Three-photon Rabi model with a Kerr term: can a converged truncation be trusted?

A doublet (σz = ±1, σ₊ = σ₋† = |↑⟩⟨↓|) couples to an untruncated oscillator a. In units of a's quantum,
H = a†a + 0.5σz + 0.00512a†²a² + 0.08(a³ + a†³)(σ₊ + σ₋).
Among the states that H connects to |2,↓⟩ (two quanta), the lowest level seems to settle when a few are kept. Is that plateau the sector's ground energy?

Bounds are rounded outwards (lower ones down, upper ones up). Gaps and percentages come from the printed numbers.

a³σ₊ annihilates |2,↓⟩, and a†³σ₊ and a†³σ₋ alternately generate |2,↓⟩, |5,↑⟩, |8,↓⟩, |11,↑⟩, |14,↓⟩, …. In this chain d(n) = ⟨n|H|n⟩ and β(n) = ⟨n−1|H|n⟩², counting sites from 0.
|6j+2,↓⟩: d(2j) = (6j+2) − 0.5 + 0.00512(6j+2)(6j+1) = 0.18432j² + 6.09216j + 1.51024, β(2j) = 0.0064(6j+2)(6j+1)(6j).
|6j+5,↑⟩: d(2j+1) = (6j+5) + 0.5 + 0.00512(6j+5)(6j+4) = 0.18432j² + 6.27648j + 5.6024, β(2j+1) = 0.0064(6j+5)(6j+4)(6j+3).
Thus d = 1.51024, 5.6024, 7.78672, 12.0632, 14.43184, 18.89264, 21.4456, 26.09072, … and β = 0, 0.384, 2.1504, 6.336, 13.9776, 26.112, 43.776, 68.0064, ….

Cut after sites 1, 2, 3, 4, 6 and 8, the chain gives the upper bounds 1.41846048, 1.41061681, 1.40973661, 1.40962557, 1.40960634 and 1.40960570.

Further along, a flat wave of alternating sign has about this energy:
n | (d(n) + d(n+1))/2 | β(n+1) | β(n+2) | mean d minus both √β
2 | 9.92496 | 6.336 | 13.9776 | 3.67
4 | 16.66224 | 26.112 | 43.776 | 4.94
10 | 39.08592 | 251.328 | 323.9424 | 5.23
20 | 83.83152 | 1677.312 | 1924.4544 | −0.992
40 | 200.97072 | 12201.6 | 13108.8384 | −24.0
100 | 773.57232 | 179802.624 | 185178.4704 | −80.8
200 | 2465.18832 | 1410228.864 | 1431346.7904 | 81.3
400 | 8613.22032 | 11170153.344 | 11253859.4304 | 1916

For any weight q > 0, a link can lower the energy by at most qψ(n)² + (β/q)ψ(n−1)², by a completed square. So H ≥ diag R, with R(n) = d(n) − q(n) − β(n+1)/q(n+1) and q(0) = 0. The weights q(2j) = 0.004(6j+2)(6j+1) and q(2j+1) = 0.004(6j+5)(6j+4) give, for n ≥ 1,
R(2j) = 0.18432j² + 6.09216j + 1.51024 − 0.004(6j+2)(6j+1) − 1.6(6j+3) = 0.04032j² − 3.57984j − 3.29776,
R(2j+1) = 0.18432j² + 6.27648j + 5.6024 − 0.004(6j+5)(6j+4) − 1.6(6j+6) = 0.04032j² − 3.53952j − 4.0776.
So the lowest energy is E ≥ R(88) = −82.7512.

Now keep up to 153 sites exact. Positive Schur pivots on those sites prove each lower bound. With S = d(0) − E ≈ 74.2:
last site kept | lower (pivots) | upper (chain cut there) | gap/S | time
19 | −82.8 (tail) | 1.5 | 1.1 | 7 ms
37 | −82.8 (tail) | −5.4 | 1.0 | 8 ms
61 | −82.8 (tail) | −31.3 | 0.69 | 10 ms
89 | −82.8 (tail) | −57.5 | 0.34 | 10 ms
120 | −75.69 | −71.45 | 0.057 | 20 ms
152 | −72.72216 | −72.72166 | 6.7e-6 | 20 ms
(tail): set by the least R further out.

So the plateau is misleading: E lies at least 74.13 below 1.40960570. The last trial state peaks on site 107, |323,↑⟩, with ⟨a†a⟩ ≈ 324 and ⟨σz⟩ ≈ −0.001, where the chain cut after site 8 has ⟨a†a⟩ ≈ 2.09 and ⟨σz⟩ ≈ −0.948 (uncertified). The first bound is short by 14% of S.